Do 5fσ and 5gσ cross in FH⁹⁺?

An electron in ℝ³ has H = −½Δ − 9/r_A − 1/r_B in atomic units, with A and B fixed R apart. In ξ = (r_A+r_B)/R and η = (r_B−r_A)/R, the level 5fσ has axial angular momentum m = 0, one node in ξ and 3 nodes in η, and 5gσ has m = 0, no node in ξ and 4 nodes in η (the names are those of the united atom). Are their energies E(R) ever equal?

Bounds are rounded outwards (lower ones down, upper ones up). The column "apart by at least" and the percentage come from the printed bounds.

5fσ starts from charge 10's 5f as −2 − (8/175)R². 2sσ, 3pσ, 4dσ and 5fσ never cross, so at large R they end at −81/8 (n = 2 on A), −9/2 (n = 3 on A), −81/32 (n = 4 on A) and −81/50 (n = 5 on A), 5fσ with parabolic numbers n₁ = 1, n₂ = 3. There it is about −81/50 − 1/R − 5/(3R²).
5gσ starts from charge 10's 5g as −2 − 0.02078R². 1sσ, 2pσ, 3dσ, 4fσ and 5gσ never cross, so at large R they end at −81/2 (n = 1 on A), −81/8 (n = 2 on A), −9/2 (n = 3 on A), −81/32 (n = 4 on A) and −81/50 (n = 5 on A), 5gσ with parabolic numbers n₁ = 0, n₂ = 4. There it is about −81/50 − 1/R − 10/(3R²).
These series put 5fσ lower at small R and 5gσ lower at large R.

With E = −2p²/R², 2r_Ar_B(H−E) is the sum of X = −∂(ξ²−1)∂ + p²(ξ²−1) − 10Rξ on ξ > 1 and Y = −∂(1−η²)∂ + p²(1−η²) − 8Rη on |η| < 1. 5fσ pairs X's second eigenvalue α with Y's fourth β, and 5gσ the lowest with the fifth. As α + β grows with p and vanishes at the level, a level is above a trial energy exactly when its α + β > 0 there. On Laguerre and Legendre series, X and Y are diagonal plus a sum of squares. Dropping the squares beyond a cut gives exact floors under α and β, and zeroing the coefficients beyond it gives ceilings.
At R = 2 and p = 2.07, 5fσ has α ≤ −17.28 and β ≤ 17.04, so α + β ≤ −0.24; 5gσ has α ≥ −23.6 and β ≥ 23.7, so α + β ≥ 0.1. So 5fσ < −2(2.07/2)² < 5gσ.
At R = 3 and p = 3.1, 5fσ has α ≥ −21.7 and β ≥ 22.4, so α + β ≥ 0.7; 5gσ has α ≤ −29.7 and β ≤ 28.4, so α + β ≤ −1.3. So 5gσ < −2(3.1/3)² < 5fσ.
Hence they cross between 2 and 3. At 3, cuts at N Laguerre and L Legendre terms give:
N | L | 5gσ | 5fσ | apart by at least | time
3 | 6 | [−3.58, −1.96] | [−2.64, −1.91] | overlap | 10 ms
3 | 8 | [−2.50, −2.30] | [−2.15, −2.03] | 0.15 | 10 ms
4 | 10 | [−2.342, −2.337] | [−2.063, −2.061] | 0.274 | 10 ms

Bisecting [2, 3], with cuts that enclose each level to 1/30 of their difference before rounding:
R | 5fσ | 5gσ | lower | N, L (each the larger of the two levels')
2.5 | [−2.133, −2.129] | [−2.223, −2.221] | 5gσ | 4, 10
2.2 | [−2.1649, −2.1648] | [−2.1558, −2.1555] | 5fσ | 5, 10
2.4 | [−2.145, −2.143] | [−2.200, −2.198] | 5gσ | 5, 10
2.3 | [−2.155, −2.154] | [−2.177, −2.176] | 5gσ | 5, 10
2.25 | [−2.1601, −2.1600] | [−2.1658, −2.1657] | 5gσ | 5, 11
2.22 | [−2.1631, −2.1629] | [−2.1597, −2.1595] | 5fσ | 5, 11
2.24 | [−2.1611, −2.1610] | [−2.1638, −2.1637] | 5gσ | 5, 11
2.23 | [−2.16202, −2.16200] | [−2.16166, −2.16164] | 5fσ | 5, 11
2.235 | [−2.1616, −2.1615] | [−2.1627, −2.1626] | 5gσ | 5, 11
A crossing lies in [2.23, 2.235], a range of 0.22%. The product RE falls as R grows, by the virial theorem, so the energy there is between 2.235×(−2.1616)/2.23 ≥ −2.1665 and 2.23×(−2.162)/2.235 ≤ −2.1571, using long cuts for 5fσ's floor at 2.235 and its ceiling at 2.23.

There, uncertified, 5fσ has kinetic energy 1.94, ⟨ξ⟩ = 1.74 and ⟨η⟩ = −0.37 in its eigenfunctions of X and Y, and 5gσ has 2.62, 1.80 and −0.25, so the slopes differ by 0.68/2.23 ≈ 0.30. Both have m = 0, yet the non-crossing rule fails, because α is a further conserved quantity: about −18.2 for 5fσ and −24.7 for 5gσ.

Since RE falls, on a stretch [x, y] the difference 5fσ − 5gσ is at least (y × 5fσ's floor at y − x × 5gσ's ceiling at x)/y:
on [4.7, 6], (4.7×2.34 − 6×1.83)/6 ≥ 0.00300;
on [3.7, 4.7], (3.7×2.42 − 4.7×1.9)/4.7 ≥ 0.00510;
on [3.18, 3.7], (3.18×2.37 − 3.7×1.98)/3.7 ≥ 0.0569;
on [3, 3.18], (3×2.33 − 3.18×2.04)/3.18 ≥ 0.158.
That excludes a crossing from 3 to 6.